Two-photon Rabi model: can a converged truncation be trusted?

A doublet (σz = ±1, σ₊ = σ₋† = |↑⟩⟨↓|) couples to an untruncated oscillator a. In units of a's quantum,
H = a†a + 4σz + 0.51(a² + a†²)(σ₊ + σ₋).
Among the states that H connects to |0,↓⟩ (no quanta), the lowest level seems to settle when a few are kept. Is that plateau the sector's ground energy?

Bounds are rounded outwards (lower ones down, upper ones up).

a²σ₊ annihilates |0,↓⟩, and a†²σ₊ and a†²σ₋ alternately generate |0,↓⟩, |2,↑⟩, |4,↓⟩, |6,↑⟩, |8,↓⟩, …. In this chain d(n) = ⟨n|H|n⟩ and β(n) = ⟨n−1|H|n⟩², counting sites from 0.
|4j,↓⟩: d(2j) = 4j − 4, β(2j) = 0.2601(4j)(4j−1).
|4j+2,↑⟩: d(2j+1) = (4j+2) + 4 = 4j + 6, β(2j+1) = 0.2601(4j+2)(4j+1).
Thus d = −4, 6, 0, 10, 4, 14, 8, 18, … and β = 0, 0.5202, 3.1212, 7.803, 14.5656, 23.409, 34.3332, 47.3382, ….

Cut after sites 1, 2, 3, 4, 6 and 8, the chain gives the upper bounds −4.0517521, −4.0560168, −4.0567568, −4.0568883, −4.0569265 and −4.0569292.

Further along, a flat wave of alternating sign has about this energy:
n | (d(n) + d(n+1))/2 | β(n+1) | β(n+2) | mean d minus both √β
2 | 5 | 7.803 | 14.5656 | −1.61
4 | 9 | 23.409 | 34.3332 | −1.70
10 | 21 | 120.1662 | 143.5752 | −1.94
20 | 41 | 447.8922 | 492.1092 | −2.35
40 | 81 | 1727.5842 | 1813.4172 | −3.15
100 | 201 | 10560.5802 | 10771.2612 | −5.55
200 | 401 | 41928.6402 | 42347.4012 | −9.55
400 | 801 | 167088.7602 | 167923.6812 | −17.5

Far out, d grows as 4j and √β as 2.04j. Put the amplitudes 1, −1, … on the 100 sites from n = 2j, which have 99 links between them. The energy is (Σd − 2Σ√β)/100:
j | Σd | Σ√β ≥ | energy ≤
10 | 13900 | 7043.29 | −1.8
50 | 29900 | 15121.73 | −3.4
100 | 49900 | 25219.74 | −5.3
200 | 89900 | 45415.74 | −9.3
1000 | 409900 | 206983.75 | −40.6
Its leading term is (4 − 198·2.04/100)j ≈ −0.0392j, which tends to −∞. So H has no lower bound in this sector, and −4.0569292 is not a ground-state energy.

Longer cuts give −4.0569296 after site 90, −5.16 after site 150 and −10 after site 300.